Contact forces on a line: energy bounds for AAB, AAC and AABC with masses 1 : 4 : 2

Particles on a continuous line, at zero total momentum, have H = Σpᵢ²/2mᵢ − Σgᵢⱼ δ(xᵢ − xⱼ), with ħ = 1, masses m_A = 1, m_B = 4 and m_C = 2, and couplings g_AA = −1, g_AB = 4, g_AC = 2 and g_BC = 0. Like particles are bosons. Bound the bottom E of the spectrum of AAB, AAC and AABC, and test its stability.

Bounds given as decimals are rounded outwards (lower ones down, upper ones up), and decimal values of ε down. Percentages come from the printed numbers.

Pairs. If the kinetic energy is shared out as Σaᵢⱼpᵢⱼ², with pᵢⱼ conjugate to xᵢ − xⱼ, each attractive pair contributes at least −g²/4a. With μ the reduced mass, the naive a = 1/[2μ(N − 1)], for N particles, drops the pairs' overall motion, and Hall and Post's a = (mᵢ + mⱼ)/(2μΣm) does not. Their optimized version also mixes spectators' momenta into each pᵢⱼ (particles are numbered alphabetically). Percentages are gaps to the best upper bound, relative to its size.
For AAB, the attractive pairs AB get a = 5/16 and E ≥ 2 × (−64/5) = −128/5 (127%), or a = 25/48 and E ≥ 2 × (−192/25) = −384/25 (36%). With p₁₃ = (p₁ − p₃)/2 − (75/188)p₂, the shares can be a = 0.6186, rounded down, and E ≥ −12.94 (15%).
For AAC, the attractive pairs AC get a = 3/8 and E ≥ 2 × (−8/3) = −16/3 (156%), or a = 9/16 and E ≥ 2 × (−16/9) = −32/9 (71%). With p₁₃ = (p₁ − p₃)/2 − (21/64)p₂, the shares can be a = 0.7281, rounded down, and E ≥ −2.747 (32%).
For AABC, the attractive pairs AB and AC get a = (5/24, 1/4) and E ≥ 2 × (−96/5) + 2 × (−4) = −232/5 (182%), or a = (25/64, 9/32) and E ≥ 2 × (−256/25) + 2 × (−32/9) ≥ −27.60 (68%). With p₁₃ = (p₁ − p₃)/2 − (25/69)p₂ − (9/46)p₄ and p₁₄ = (p₁ − p₄)/2 + (3/244)p₂ + (13/122)p₃, the shares can be a = (0.5538, 0.3690), rounded down, and E ≥ −19.87 (21%).

Orderings. Cut space into the orderings of the particles, and split each contact's g into shares y and y′ for the two orderings that meet there. In one ordering, give the particles numbers u that step up by y from left to right. Completing the squares |∂ᵢΨ + 2mᵢuᵢΨ|², with Σmu shifted to 0, absorbs those shares and leaves the energy ε = −2[Σmu² − (Σmu)²/Σm], so E ≥ min ε. One choice is y = g/2. Another is Barta's, 2mᵢuᵢ = −∂ᵢ ln ψ for ψ = exp(−Σκᵢⱼ|xᵢ − xⱼ|) with κ = μg, and then ε is ψ's local energy. Mirror images are counted together.
For AAB, κ = −1/2 (AA) and 16/5 (AB).
ordering | ε for y = g/2 | 2mu from ψ | its ε
AAB | −101/12 | −27/10, −37/10, 32/5 | −15.61
ABA | −16 | −27/10, 0, 27/10 | −7.29
Halving is limited by ABA, where u = (0, 2, 4) and E ≥ −2[32 − 12²/6] = −16 (42%). Barta's choice is limited by AAB, and gives E ≥ −15.61 (38%).
For AAC, κ = −1/2 (AA) and 4/3 (AC).
ordering | ε for y = g/2 | 2mu from ψ | its ε
AAC | −11/8 | −5/6, −11/6, 8/3 | −137/36
ACA | −4 | −5/6, 0, 5/6 | −25/36
Halving is limited by ACA, where u = (0, 1, 2) and E ≥ −2[6 − 4²/4] = −4 (92%). Barta's choice is limited by AAC, and gives E ≥ −137/36 (83%).
For AABC, κ = −1/2 (AA), 16/5 (AB), 4/3 (AC) and 0 (BC).
ordering | ε for y = g/2 | 2mu from ψ | its ε
AABC | −151/16 | −121/30, −151/30, 32/5, 8/3 | −27.70
AACB | −31/16 | −121/30, −151/30, 8/3, 32/5 | −27.70
ABAC | −43 | −121/30, 0, 41/30, 8/3 | −10.85
ABCA | −39/4 | −121/30, 0, 0, 121/30 | −16.27
ACAB | −40 | −121/30, 0, −71/30, 32/5 | −16.06
BAAC | −311/16 | −32/5, 71/30, 41/30, 8/3 | −10.64
Halving is limited by ABAC, where u = (0, 2, 4, 5) and E ≥ −2[82 − 22²/8] = −43 (162%). Barta's choice is limited by AABC, and gives E ≥ −27.70 (69%).

Best shares. Maximizing min ε, with y + y′ ≥ g at each contact, is a convex problem, whose solution is rounded here. The last column compares its multipliers with the orderings' probabilities in the best one-term trial state, each rounded so that they add up to 1. For AAB:
ordering | y | ε | probability
AAB | −0.5, 2.3 | −11.46 | 0.553 / 0.496
ABA | 1.7, 1.7 | −11.56 | 0.447 / 0.504
So E ≥ −11.56, and with six decimals in y, E ≥ −11.51 (1.9%, 0.06 s).
For AAC:
ordering | y | ε | probability
AAC | −0.5, 1.25 | −2.250 | 0.600 / 0.478
ACA | 0.75, 0.75 | −2.250 | 0.400 / 0.522
So E ≥ −2.250 (8.0%, <0.01 s).
For AABC:
ordering | y | ε | probability
AABC | −0.5, 2.6, 0 | −16.82 | 0.203 / 0.160
AACB | −0.5, 2.6, 0 | −16.82 | 0.101 / 0.078
ABAC | 1.82, 1.4, −0.02 | −16.80 | 0.217 / 0.262
ABCA | 2.09, 0, 2.02 | −16.90 | 0.234 / 0.223
ACAB | 1.54, −0.6, 1.91 | −16.79 | 0.132 / 0.127
BAAC | 2.18, −0.5, 0.46 | −16.91 | 0.113 / 0.150
So E ≥ −16.91, and with six decimals in y, E ≥ −16.84 (2.5%, 0.03 s).

Upper bounds. The state exp(−Σ c × gap between neighbours) is continuous if each rate c depends only on the two groups that the gap separates, and an ordering then has weight Π1/c, as does its mirror image.
For AAB, ψ has c = 27/10 (A|AB) and 32/5 (B|AA), and the weighted mean of its unrounded ε gives E ≤ −11.09. Rates (3, 6.1) give −11.25, and a sum of six such terms gives −11.29 (0.2 s).
For AAC, ψ has c = 5/6 (A|AC) and 8/3 (C|AA), and the weighted mean of its ε gives E ≤ −1.891. Rates (1.1, 2.4) give −2.051, and a sum of six such terms gives −2.084 (0.4 s).
For AABC, ψ has c = 121/30 (A|ABC), 32/5 (B|AAC), 8/3 (C|AAB), 136/15 (AA|BC) and 121/30 (AB|AC), and the weighted mean of its unrounded ε gives E ≤ −15.71. Rates (4, 7, 3.4, 8.2, 5) give −16.24, and a sum of six such terms gives −16.43 (2.1 s).

Result. The same method bounds the fragments, whose energies are the break-up thresholds. For AAB, −11.51 ≤ E ≤ −11.29. The thresholds obey E(AB) ≥ −32/5 and E(AA) ≥ 0, so AAB is stable by at least 4.8. For AAC, −2.250 ≤ E ≤ −2.084. The thresholds obey E(AC) ≥ −4/3 and E(AA) ≥ 0, so AAC is stable by at least 0.75. For AABC, −16.84 ≤ E ≤ −16.43. The thresholds obey E(AAB) ≥ −11.51, E(ABC) ≥ −8.68, E(AC) + E(AB) ≥ −7.74 and E(AAC) ≥ −2.25, and the rest are no lower than the last, so AABC is stable by at least 4.9.